Stability against breakup of a biexciton on an ionized donor with hole mass 2 and electron mass 1

Five point charges move in continuous three-dimensional space, with H = Σ pᵢ²/2mᵢ + Σᵢ<ⱼ qᵢqⱼ/rᵢⱼ and ħ = 1. Particles 1 to 5 have charges +1, +1, +1, −1, −1 and masses ∞, 2, 2, 1, 1. E is the bottom of the spectrum, with identical particles symmetric in space. Labels such as 14 name groups of particles. Is there a bound state, and by how much?

All bounds are rounded outwards (lower ones down, upper ones up). Percentages come from the printed numbers and, except the first trial function's, are rounded down.

By the HVZ theorem the continuum starts at the lowest breakup into two fragments. A trial energy proves binding only against lower bounds on those. A fragment with no attraction counts as 0, and a pair with attraction −g/r and ν = 1/mᵢ + 1/mⱼ has −g²/(2ν). Triples are bounded below by a verified local energy (Barta) or by their pairs, and quadruples by a splitting into triples or by H₂'s clamped-nuclei curve. Upper bounds come from Gaussians or from their own breakups. Rounded outwards:
14, 15: g = 1, ν = 1, energy −0.5
24, 25, 34, 35: g = 1, ν = 1.5, energy [−0.33334, −0.33333]
124, 125, 134, 135: [−0.50178, −0.50000], not shown to be below its pair 14
145: [−0.53050, −0.52774], at least 5.5% below its pair 14
234, 235: [−0.35441, −0.35268], at least 5.8% below its pair 24
245, 345: [−0.35044, −0.34837], at least 4.5% below its pair 24
1234, 1235: [−0.61110, −0.50000]
1245, 1345: [−1.01940, −0.88398]
2345: [−0.76020, −0.69142]

The breakups, up to symmetry, are:
fragments | their charges | energy
1245 + 3 | 0, +1 | [−1.01940, −0.88398]
234 + 15 | +1, 0 | [−0.85441, −0.85268]
124 + 35 | +1, 0 | [−0.83512, −0.83333]
2345 + 1 | 0, +1 | [−0.76020, −0.69142]
145 + 23 | −1, +2 | [−0.53050, −0.52774]
1234 + 5 | +2, −1 | [−0.61110, −0.50000]
245 + 13 | −1, +2 | [−0.35044, −0.34837]
123 + 45 | +3, −2 | 0
The lowest is 1245 + 3.

A first trial function is exp(−Σ aᵢⱼrᵢⱼ²), with a₁₄ = a₁₅ = 0.12, a₂₄ = a₂₅ = a₃₄ = a₃₅ = 0.023 and the rest zero. Its kinetic energy is (3/2)Σaν ≈ (3/2)(2 × 0.12 × 1 + 4 × 0.023 × 1.5) ≈ 0.567. Each ⟨1/r⟩ is √(8/(πΩ)), where Ω is the pair's resistance in a network of conductances aᵢⱼ: Ω₁₂ = Ω₁₃ = 25.91, Ω₁₄ = Ω₁₅ = 7.179, Ω₂₃ = 43.48, Ω₂₄ = Ω₂₅ = Ω₃₄ = Ω₃₅ = 24.75, Ω₄₅ = 12.05. The potential energy is 2 × 0.3135 − 2 × 0.5956 + 0.2420 − 4 × 0.3208 + 0.4597 ≈ −1.146. The total, about −0.579, is 43% short of −1.01940.

Sums of such Gaussians, symmetrized and with every aᵢⱼ locally optimized as a random search adds terms, under a growing cap on their widths, give in ball arithmetic the upper bounds U. Margins are relative, and rounded down.
Gaussians | U | margin below −1.01940 | below −0.88398 (no proof) | seconds
1 | −0.737 | −27.8% | −16.7% | 0.03
4 | −0.862 | −15.5% | −2.49% | 0.1
12 | −0.903 | −11.5% | 2.15% | 0.8
35 | −0.91712 | −10.1% | 3.74% | 1.8
100 | −0.92006 | −9.75% | 4.08% | 5.5
300 | −0.92057 | −9.70% | 4.13% | 31

The best U is 0.037 below the fragments' own upper bound, but two upper bounds prove nothing. Binding stays unproved until 1245 + 3 can be shown to lie above −0.92057. A separate splitting of H into triples gives E ≥ −1.4470, so the binding energy is at most 0.564.

In the last trial state (⟨1/r⟩ is rounded so as to raise the energy, and ⟨r⟩ is uncertified):
pairs | qᵢqⱼ | ⟨1/r⟩ | ⟨r⟩ | ⟨r⟩ of the pair alone
12, 13 | +1 | 0.35400 | 3.56 | –
14, 15 | −1 | 0.74941 | 2.12 | 1.50
23 | +1 | 0.24200 | 5.08 | –
24, 25, 34, 35 | −1 | 0.42648 | 3.56 | 2.25
45 | +1 | 0.41364 | 3.14 | –